Two-mode Rabi model with a Kerr term: seventh level of a sector

A doublet (σz = ±1, σ₊ = σ₋† = |↑⟩⟨↓|) couples to untruncated oscillators a and b. In units of a's quantum,
H = a†a + b†b + 0.1σz + 0.02a†²a² + 0.25(ab + a†b†)(σ₊ + σ₋).
Enclose the seventh-lowest eigenvalue E among the states that H connects to |0,1,↓⟩ (no quanta in a, one in b).

Bounds are rounded outwards (lower ones down, upper ones up). Gaps come from the printed numbers.

abσ₊ annihilates |0,1,↓⟩, and a†b†σ₊ and a†b†σ₋ alternately generate |0,1,↓⟩, |1,2,↑⟩, |2,3,↓⟩, |3,4,↑⟩, |4,5,↓⟩, …. In this chain d(n) = ⟨n|H|n⟩ and β(n) = ⟨n−1|H|n⟩², counting sites from 0.
|2j,2j+1,↓⟩: d(2j) = 2j + (2j+1) − 0.1 + 0.02(2j)(2j−1) = 0.08j² + 3.96j + 0.9, β(2j) = 0.0625(2j+1)(2j).
|2j+1,2j+2,↑⟩: d(2j+1) = (2j+1) + (2j+2) + 0.1 + 0.02(2j+1)(2j) = 0.08j² + 4.04j + 3.1, β(2j+1) = 0.0625(2j+2)(2j+1).
Thus d = 0.9, 3.1, 4.94, 7.22, 9.14, 11.5, 13.5, 15.94, … and β = 0, 0.125, 0.375, 0.75, 1.25, 1.875, 2.625, 3.5, ….

For any weight q > 0, a link can lower the energy by at most qψ(n)² + (β/q)ψ(n−1)², by a completed square. So H ≥ diag R, with R(n) = d(n) − q(n) − β(n+1)/q(n+1) and q(0) = 0. For the tail, q(2j) = 0.25(2j+1) and q(2j+1) = 0.25(2j+2) give, for n ≥ 1,
R(2j) = 0.08j² + 3.96j + 0.9 − 0.25(2j+1) − 0.25(2j+1) = 0.08j² + 2.96j + 0.4,
R(2j+1) = 0.08j² + 4.04j + 3.1 − 0.25(2j+2) − 0.25(2j+2) = 0.08j² + 3.04j + 2.1.
Beyond site 11, R(n) ≥ R(12) = 21.04 ≥ x = 13.258, so there the pivots of H − x, eliminated inwards by p(n) = d(n) − x − β(n+1)/p(n+1), are at least q(n). From q(12) = 3.25, rounding down:
p(11): 12.042 − 9.75/3.25 → 9.042
p(10): 9.442 − 8.25/9.042 → 8.529
p(9): 7.282 − 6.875/8.529 → 6.475
p(8): 4.762 − 5.625/6.475 → 3.893
p(7): 2.682 − 4.5/3.893 → 1.526
p(6): 0.242 − 3.5/1.526 → −2.052
p(5): −1.758 + 2.625/2.052 → −0.479
p(4): −4.118 + 1.875/0.479 → −0.204
p(3): −6.038 + 1.25/0.204 → 0.089
p(2): −8.318 − 0.75/0.089 → −16.745
p(1): −10.158 + 0.375/16.745 → −10.136
p(0): −12.358 + 0.125/10.136 → −12.346
With six negative pivots, Sylvester's law of inertia allows at most six levels below x, so E ≥ 13.258.

Cutting the chain after site 11 can only raise each level (Ritz). At x = 13.26, rounding up:
p(11): 12.04 → 12.04
p(10): 9.44 − 8.25/12.04 → 8.755
p(9): 7.28 − 6.875/8.755 → 6.495
p(8): 4.76 − 5.625/6.495 → 3.894
p(7): 2.68 − 4.5/3.894 → 1.525
p(6): 0.24 − 3.5/1.525 → −2.055
p(5): −1.76 + 2.625/2.055 → −0.482
p(4): −4.12 + 1.875/0.482 → −0.229
p(3): −6.04 + 1.25/0.229 → −0.581
p(2): −8.32 + 0.75/0.581 → −7.029
p(1): −10.16 + 0.375/7.029 → −10.106
p(0): −12.36 + 0.125/10.106 → −12.347
Seven are negative, so E < 13.26.

Likewise, with more digits and enough sites to converge, for levels 1 to 8:
level | uncoupled | lower | upper
1 | 0.9 | 0.8422 | 0.8423
2 | 3.1 | 2.9528 | 2.9529
3 | 4.94 | 4.8072 | 4.8073
4 | 7.22 | 6.9151 | 6.9152
5 | 9.14 | 8.9557 | 8.9558
6 | 11.5 | 11.0546 | 11.0547
7 | 13.5 | 13.2587 | 13.2588
8 | 15.94 | 15.3868 | 15.3869
Levels 2 and 3 stay at least 1.85 apart.

Levels 6 to 8 have the mean spacing D ≈ 2.17. Each row is a separate certificate, whose pivots keep more digits than the worked ones.
last site kept | lower (pivots) | upper (chain cut there) | gap/D | time
6 | 11.94 (tail) | 14.50 | 1.2 | 4 ms
7 | 12.93 | 13.60 | 0.31 | 4 ms
9 | 13.228 | 13.268 | 0.018 | 4 ms
10 | 13.2556 | 13.2595 | 0.0018 | 5 ms
12 | 13.258696 | 13.258711 | 6.9e-6 | 5 ms
14 | 13.258708206 | 13.258708234 | 1.3e-8 | 4 ms
(tail): set by the least R further out.

The uncertified eigenvector's largest weights are 33% on |5,6,↑⟩, 31% on |7,8,↑⟩ and 21% on |6,7,↓⟩, with ⟨a†a⟩ ≈ 6.12, ⟨b†b⟩ ≈ 7.12 and ⟨σz⟩ ≈ 0.316.